First stop band for sound in a laminate of three layers

Longitudinal waves cross an infinite laminate of period 1, obeying −(p u′)′ = λ w u with λ = (2πν)². Its layers have thicknesses d = 0.3, 0.1 and 0.6, moduli p = 4, 2 and 5, and densities w = 12, 5 and 3. Bound the frequencies ν₁ and ν₂ at the edges of the first gap.

Bounds are rounded outwards (lower ones down, upper ones up). Percentages come from the printed numbers, and those after “at least” are rounded down.

The edges are the two lowest antiperiodic eigenvalues λⱼ = 1/xⱼ, and by Hadamard's theorem the period's transfer matrix has (2 + tr T)/4 = Π(1 − λxⱼ). A layer with r = d/p, m = wd and φ² = λrm multiplies (u, pu′) by [[cos φ, r sin φ/φ], [−λm sin φ/φ, cos φ]]. The running product T is a power series with exact rational coefficients, shown here cut short and rounded:

through layer | r | m | T₁₁ | T₁₂ | T₂₁ | T₂₂
1 | 0.075 | 3.6 | 1 − 0.135λ + 0.0030375λ² | 0.075 − 0.003375λ | −3.6λ + 0.162λ² | 1 − 0.135λ + 0.0030375λ²
2 | 0.05 | 0.5 | 1 − 0.3275λ + 0.013601λ² | 0.125 − 0.011271λ | −4.1λ + 0.27658λ² | 1 − 0.185λ + 0.0065948λ²
3 | 0.12 | 1.8 | 1 − 0.9275λ + 0.10182λ² | 0.245 − 0.051291λ | −5.9λ + 1.3737λ² | 1 − 0.518λ + 0.056906λ²

The full, unrounded product has
(2 + tr T)/4 ≈ 1 − 0.361375 λ + 0.03968083 λ² − 0.001735018 λ³ + 4.054527×10⁻⁵ λ⁴ − 5.888247×10⁻⁷ λ⁵ + …

The xⱼ are the Green's operator's eigenvalues, all positive, and Newton's identities give its traces sₙ = Σ xⱼⁿ:
s₁ = Σr Σm/4 = 0.245×5.9/4 = 0.361375
s₂ ≈ 0.361375 s₁ − 0.03968083 × 2 ≈ 0.05123023
s₃ ≈ 0.361375 s₂ − 0.03968083 s₁ + 0.001735018 × 3 ≈ 0.009378718
s₄ ≈ 0.361375 s₃ − 0.03968083 s₂ + 0.001735018 s₁ − 4.054527×10⁻⁵ × 4 ≈ 0.001821187
s₅ ≈ 0.361375 s₄ − 0.03968083 s₃ + 0.001735018 s₂ − 4.054527×10⁻⁵ s₁ + 5.888247×10⁻⁷ × 5 ≈ 0.0003631536

Since x₁ ≤ s₁, ν₁ ≥ 0.264 (Lyapunov, Krein). The ratio sₙ/sₙ₋₁ bounds x₁ from below, being a weighted mean of the xⱼ. Likewise the roots of (s₃ − xs₂)(s₅ − xs₄) = (s₄ − xs₃)² are Ritz values, and bound x₁ and x₂ from below. From these s₂ to s₅, x² − 0.285429x + 0.0167045 ≈ 0, so x₁ ≥ 0.20323 and x₂ ≥ 0.0821. Each leaves less of s₅ for the other: x₁⁵ + x₂⁵ ≤ s₅, with x₂ ≤ x₁, gives x₁ ≤ 0.20471 and x₂ ≤ 0.111. The exact traces confirm all four. Without rounding, in terms of ν = 1/(2π√x), and ending at other traces, against a true gap of about 0.1650 (uncertified, from the roots of 2 + tr T):

last trace | ν₁ | ν₂ | share of the gap proved
1 | ≥ 0.264 | ≥ 0.374 | none
2 | [0.334, 0.423] | ≥ 0.397 | none
3 | [0.346, 0.372] | ≥ 0.413 | 24.8%
4 | [0.3502, 0.3588] | [0.435, 0.846] | 46.2%
5 | [0.3517, 0.3531] | [0.478, 0.556] | 75.7%
6 | [0.35211, 0.35223] | [0.507, 0.523] | 93.8%
7 | [0.3521509, 0.3521593] | [0.5154, 0.5181] | 98.9%
8 | [0.3521535, 0.3521542] | [0.51686, 0.51732] | 99.8%
9 | [0.3521537, 0.3521538] | [0.517109, 0.517185] | 99.97%

Nine traces take 10 ms and forbid 0.3521538 < ν < 0.517109, a band 38% as wide as its central frequency. By their upper bounds, the two edges supply at least 56% and 26% of s₁, and 90% and 9.0% of s₃. The travel time is Σ√(rm) ≈ 0.5196 + 0.1581 + 0.4648, so Bragg's condition gives ν ≈ 0.438, inside the gap.